Beyond T2 with three-electron density matrices: the fulminate ion (CNO⁻) with C–N at 1.7 Å, (8e, 8o)

The model geometry is linear, with these bond lengths in Å: C–N 1.19; N–O 1.24. From there C–N is set to 1.7 Å, the pieces moving rigidly. H is the Coulomb Hamiltonian of 8 electrons in the 8 natural orbitals of a ¹A₁ CASSCF/cc-pVDZ solution, with 7 inner orbitals (5 a₁, 1 b₁, 1 b₂) kept full. This finite model is defined by its integrals in double precision, and its lower bounds say nothing about the continuum.

Orbitals (C2v labels; main atomic weights):
1 (a₁): σ(N–O); O 2p 50%, N 2s 34%
2 (a₁): σ(C–N); N 2p 32%, N 2s 30%, C 2p 29%
3 (b₁), 4 (b₂): π(C–N); C 2p 50%, N 2p 43%
5 (b₁), 6 (b₂): π*(C–N, N–O); C 2p 50%, N 2p 40%
7 (a₁): σ*(C–N); C 2p 62%, N 2s 21%
8 (a₁): σ*(N–O); N 2p 40%, O 2p 31%

The determinant Φ with occupations |22220000⟩ lies at −166.8448 hartree. E is H's lowest singlet eigenvalue, in millihartree (mEh) from there, and −E will be called the correlation energy. How much of the gap that the two-electron conditions leave do the four three-electron conditions close, and which of them matter?

Energy bounds are rounded outwards (lower ones down, upper ones up). The gaps and percentages that follow come from the printed numbers, except the last sentence's shares, which are rounded to add up to 100%.

⟨H⟩ is linear in the one- and two-electron density matrices (the moments), so its minimum under conditions that every state obeys is a lower bound, here certified in interval arithmetic. The minimizing moments are called the optimum. With annihilators a, occupations n = a†a and their total N, ⟨B†B⟩ ≥ 0 for any linear combination B of monomials aa (D), a†a† (Q) or a†a (G). For aaa (T1) or a†aa (T2), the three-electron terms cancel in ⟨B†B + BB†⟩ ≥ 0. The moments are spin-invariant, and obey the sum rules ⟨X(N − 8)⟩ = ⟨XS_z⟩ = 0 for X = 1 or a†a.

Full CI (492 ¹A₁ functions) gives a state Ψ with the leading weights |22220000⟩ 0.782, |22022000⟩ 0.053, |22200200⟩ 0.053, |22111100⟩ 0.045, |21121010⟩ 0.012, |21210110⟩ 0.012. Ψ proves E ≤ −228.562 and is numerically exact, so a lower bound's gap to that is its own slack. With two-electron moments alone:
conditions | E ≥ | gap | gap over −E | seconds
DQG | −254.9 | 26.338 | 12% | 0.4
DQG+T1 | −241.38 | 12.818 | 5.6% | 0.8
DQG+T1+T2 | −232.22 | 3.658 | 1.6% | 3.2

T1 and T2 each ask only that a sum of two squares be positive. With three-electron moments as further unknowns, each square can be held positive alone: ⟨B†B⟩ ≥ 0 for B of type aaa (D3) and a†a†a† (Q3), which add up to T1, and a†aa (E3) and a†a†a (F3), which add up to T2. The sum rules, now also with X = a†a†aa, tie the 56 electron triples to the 28 pairs. The unknowns grow from 352 to 4,488, and the new conditions are matrices of these sizes, by spatial symmetry.
operators | a₁ | a₂ | b₁ | b₂
D3, Q3, spin 1/2 | 52 | 32 | 42 | 42
D3, Q3, spin 3/2 | 12 | 16 | 14 | 14
E3, F3, spin 1/2 | 160 | 96 | 128 | 128
E3, F3, spin 3/2 | 64 | 48 | 56 | 56

Each line below adds some of them to DQG+T1+T2. An eigenvalue is the least value of a condition's mean square over B with coefficients of norm 1, and the last column has those below −10⁻⁵ of the conditions left out, at the optimum found. That optimum is uncertified. Its three-electron moments do not enter ⟨H⟩ and need not be unique, so one violated inequality can sometimes be mended at no cost, even where the whole condition cannot.
added | E ≥ | gap over −E | share of the DQG+T1+T2 gap closed | seconds | eigenvalues
D3 and Q3 | −232.22 | 1.6% | 0% | 101 | E3 −0.025, F3 −0.026
E3 | −229.620 | 0.46% | 71% | 144 | D3 −0.00014, Q3 −0.0012, F3 −0.0018
F3 | −229.630 | 0.47% | 71% | 139 | D3 −0.0011, Q3 −0.00004, E3 −0.0020
E3 and F3 | −229.237 | 0.30% | 82% | 145 | D3 −0.00005, Q3 −0.00002
all four | −229.234 | 0.29% | 82% | 130 | –

With D3 and Q3, the optimum violates F3, for example on orbitals 2 [σ(C–N)], 3, 4 [π(C–N)], 5, 6 [π*(C–N, N–O)] and 7 [σ*(C–N)]. Take B₁ = a†₅↑a†₇↑a₂↑, B₂ = a†₅↑a†₆↑a₄↑, B₃ = a†₄↓a†₅↑a₆↓ and B₄ = a†₃↓a†₅↑a₅↓.
rounded mean of | Ψ | optimum
B₁†B₁ = n₂↑(1−n₅↑)(1−n₇↑) = n₂↑ − n₂↑n₅↑ − n₂↑n₇↑ + n₂↑n₅↑n₇↑ | 0.8703 | 0.8643
B₂†B₂ = n₄↑(1−n₅↑)(1−n₆↑) | 0.8078 | 0.7949
B₃†B₃ = (1−n₄↓)(1−n₅↑)n₆↓ | 0.0620 | 0.0679
B₄†B₄ = (1−n₃↓)(1−n₅↑)n₅↓ | 0.0217 | 0.0236
B₁†B₂ = −(1−n₅↑)a†₂↑a†₆↑a₇↑a₄↑ | −0.0265 | −0.0323
B₁†B₃ = (1−n₅↑)a†₂↑a†₄↓a₇↑a₆↓ | −0.0629 | −0.0696
B₁†B₄ = (1−n₅↑)a†₂↑a†₃↓a₇↑a₅↓ | 0.0658 | 0.0706
B₂†B₃ = −(1−n₅↑)a†₄↑a†₄↓a₆↓a₆↑ | 0.2105 | 0.2215
B₂†B₄ = −(1−n₅↑)a†₃↓a†₄↑a₆↑a₅↓ | −0.1082 | −0.1180
B₃†B₄ = −(1−n₅↑)a†₃↓a†₆↓a₅↓a₄↓ | −0.0329 | −0.0333
For B = B₁ − 3B₂ + 6B₃ − 7B₄, the last column gives ⟨B†B⟩ = 0.8643 + 9×0.7949 + 36×0.0679 + 49×0.0236 + 6×0.0323 − 12×0.0696 − 14×0.0706 − 36×0.2215 − 42×0.1180 + 84×0.0333 = −0.1434, against 0.5600 in Ψ. T2 lets this pass, because the optimum's ⟨BB†⟩ is about 5.4, which makes up for it. Imposing this 4×4 block alone gains next to nothing.

With E3, the optimum violates F3, for example on orbitals 1 [σ(N–O)], 2 [σ(C–N)], 7 [σ*(C–N)] and 8 [σ*(N–O)]. Take B₁ = a†₇↑a†₈↑a₂↓ and B₂ = a†₁↑a†₂↑a₂↓.
rounded mean of | Ψ | optimum
B₁†B₁ = n₂↓(1−n₇↑)(1−n₈↑) = n₂↓ − n₂↓n₇↑ − n₂↓n₈↑ + n₂↓n₇↑n₈↑ | 0.94973 | 0.94832
B₂†B₂ = (1−n₁↑)(1−n₂↑)n₂↓ | 0.00056 | 0.00032
B₁†B₂ = n₂↓a†₁↑a†₂↑a₈↑a₇↑ | 0.02007 | 0.02033
In the last column the cross term's size exceeds the Cauchy–Schwarz limit √(0.94832×0.00032) = 0.01742. For B = B₁ − 36B₂, ⟨B†B⟩ = 0.94832 + 1296×0.00032 − 72×0.02033 = −0.10072, against 0.23045 in Ψ. T2 lets this pass, because the optimum's ⟨BB†⟩ is about 22, which makes up for it. Imposing this 2×2 block alone gains next to nothing.

With F3, the optimum violates E3, for example on orbitals 1 [σ(N–O)], 2 [σ(C–N)], 5 [π*(C–N, N–O)], 7 [σ*(C–N)] and 8 [σ*(N–O)]. Take B₁ = a†₅↓a₂↑a₁↑, B₂ = a†₈↓a₇↑a₅↑ and B₃ = a†₅↓a₈↑a₇↑.
rounded mean of | Ψ | optimum
B₁†B₁ = n₁↑n₂↑(1−n₅↓) = n₁↑n₂↑ − n₁↑n₂↑n₅↓ | 0.87193 | 0.87024
B₂†B₂ = n₅↑n₇↑(1−n₈↓) | 0.00452 | 0.00468
B₃†B₃ = (1−n₅↓)n₇↑n₈↑ | 0.00050 | 0.00044
B₁†B₂ = a†₁↑a†₂↑a₅↓a†₈↓a₇↑a₅↑ = a†₁↑a†₂↑a†₈↓a₇↑a₅↓a₅↑ | −0.00001 | 0.00000
B₁†B₃ = (1−n₅↓)a†₁↑a†₂↑a₈↑a₇↑ | 0.01810 | 0.01848
B₂†B₃ = n₇↑a†₅↑a†₅↓a₈↓a₈↑ | 0.00006 | 0.00077
For B = B₁ + 6B₂ − 37B₃, the last column gives ⟨B†B⟩ = 0.87024 + 36×0.00468 + 1369×0.00044 + 12×0.00000 − 74×0.01848 − 444×0.00077 = −0.06832, against 0.35299 in Ψ. T2 lets this pass, because the optimum's ⟨BB†⟩ is about 125, which makes up for it. Imposing this 3×3 block alone gains next to nothing.

The optima can be compared with Ψ. In this selection, n with no arrow counts both spins, and S is an orbital's spin.
rounded mean of | Ψ | all four | DQG+T1+T2 | DQG
n₁ | 1.981 | 1.980 | 1.980 | 1.972
n₂ | 1.946 | 1.945 | 1.943 | 1.936
n₃, n₄ | 1.794 | 1.792 | 1.786 | 1.786
n₅, n₆ | 0.206 | 0.208 | 0.214 | 0.215
n₇ | 0.054 | 0.055 | 0.057 | 0.064
n₈ | 0.019 | 0.019 | 0.020 | 0.027
a†₅↑a†₅↓a₃↓a₃↑ | −0.239 | −0.240 | −0.241 | −0.242
a†₇↑a†₇↓a₂↓a₂↑ | −0.074 | −0.074 | −0.075 | −0.082
a†₈↑a†₈↓a₁↓a₁↑ | −0.061 | −0.061 | −0.061 | −0.078
S₃·S₄ | −0.032 | −0.032 | −0.036 | −0.043
S₃·S₅ | −0.017 | −0.017 | −0.016 | −0.024

So −229.234 ≤ E ≤ −228.562. The three-electron conditions divide the gap by about 3.658/0.672 = 5.4, for 41 times the run time. What is left is the sum of the certificate's squares in Ψ. In the one found, before rounding, E3 holds 51%, F3 holds 45%, D3 holds 3% and the others 1%.